The magnetization curve of a spin-½ Heisenberg strip with four sites and one octagon per cell

Each cell n ∈ ℤ has spins aₙ, bₙ, cₙ and dₙ of length ½ (ħ = 1), and

H = H₀ − h Sᶻ_total, with H₀ = Σₙ [aₙ·bₙ + aₙ·dₙ + cₙ·bₙ₊₁ + bₙ·aₙ₊₁ + dₙ·cₙ₊₁].

Bound M, the ground state's Sᶻ per cell, for h ≥ 0.

Bounds on energies, M and h are rounded outwards (lower ones down, upper ones up). Widths come from the printed bounds.

Let e(h) be the ground-state energy per cell. At h = 1.75, the translates of

K = a₂·b₂ + a₂·d₂ + c₁·b₂ + b₁·a₂ + d₁·c₂ − 1.75 aᶻ₂ − 0.5 bᶻ₁ − 1.25 bᶻ₂ − 0.75 cᶻ₁ − cᶻ₂ − dᶻ₁ − 0.75 dᶻ₂

add up to H. The lowest sectors of K begin at −2.578 for total Sᶻ = −½ (35 states), −2.975 for ½ (35), −2.975 for 3/2 (21) and −2.964 for 5/2 (7). So e(1.75) ≥ −2.975.

Below, L ≤ e comes in the same way from clusters of up to ten spins, with the best added operator that cancels between translates. These are separate certificates, which are not printed, and L(1.75) = −2.835 improves on the bound from K. A matrix-product state with ⟨H₀⟩ ≤ ε and magnetization m (both rounded safely) gives e ≤ U = ε − hm, rounded up. Reversing all spins shows that M ≥ 0 for h > 0. A ground state at h is a trial state at h′, so (h′ − h)M ≤ U(h) − L(h′), and the best h′ on each side gives the last column. A cluster certificate proves M = 2 for h > 2.708.

h | ε | m | U | L | proved M
0 | −1.955 | 0 | −1.955 | −2.11 | within ±0.34
0.25 | −1.9421 | 0.0941 | −1.9656 | −2.115 | 0 to 0.46
0.5 | −1.893 | 0.2244 | −2.0052 | −2.142 | 0 to 0.57
0.75 | −1.8078 | 0.3606 | −2.0782 | −2.205 | 0 to 0.70
1 | −1.6822 | 0.5038 | −2.186 | −2.304 | 0.09 to 0.84
1.25 | −1.4914 | 0.6727 | −2.3322 | −2.43 | 0.25 to 1.01
1.5 | −1.1955 | 0.8872 | −2.5263 | −2.603 | 0.44 to 1.22
1.75 | −0.8482 | 1.1013 | −2.7754 | −2.835 | 0.69 to 1.38
2 | −0.5043 | 1.2852 | −3.0747 | −3.132 | 0.95 to 1.52
2.25 | −0.1772 | 1.4392 | −3.4154 | −3.461 | 1.16 to 1.67
2.5 | 0.2923 | 1.636 | −3.7977 | −3.834 | 1.34 to 1.81
2.75 | 1.25 | 2 | −4.25 | −4.25 | 2

The trial magnetization rises at every step of this grid until it saturates.

At h = 1.25, the rows 0.75 and 1.75 give (−2.205 + 2.3322)/0.5 ≤ M ≤ (−2.3322 + 2.835)/0.5. That interval depends on the cluster (a run of sites in the order a₁, b₁, c₁, d₁, a₂, …) as follows. The row b₁…d₂ beats the −2.975 of K on the same cluster, because K has only simple weights and no other added operator.

best of up to three clusters of each length, by the sum of both L | L(0.75) | L(1.75) | M(1.25) | width, as a part of saturation | time
b₁…d₂ | −2.619 | −2.948 | 0 to 1.24 | 62% | 0.3 s
b₁…a₃ | −2.488 | −2.895 | 0 to 1.13 | 57% | 0.4 s
a₁…a₃ | −2.331 | −2.886 | 0.002 to 1.11 | 55% | 2 s
first table (up to 10 spins) | −2.205 | −2.835 | 0.25 to 1.01 | 38% | 6 s

The rounded table can't prove an exactly flat plateau, but it limits how wide one can be. A state of magnetization M has ⟨H₀⟩ ≥ L + hM for every row of the first table. To be a ground state it must lie at or below every trial energy, which is possible only between the fields listed here for chosen values of M.

M | ⟨H₀⟩ ≥ | lowest h | highest h
0 | −2.11 | 0 | (−1.8078 + 2.11)/0.3606 ≤ 0.84
1 | −1.085 | (−1.085 + 1.4914)/(1 − 0.6727) ≥ 1.24 | (−0.5043 + 1.085)/(1.2852 − 1) ≤ 2.04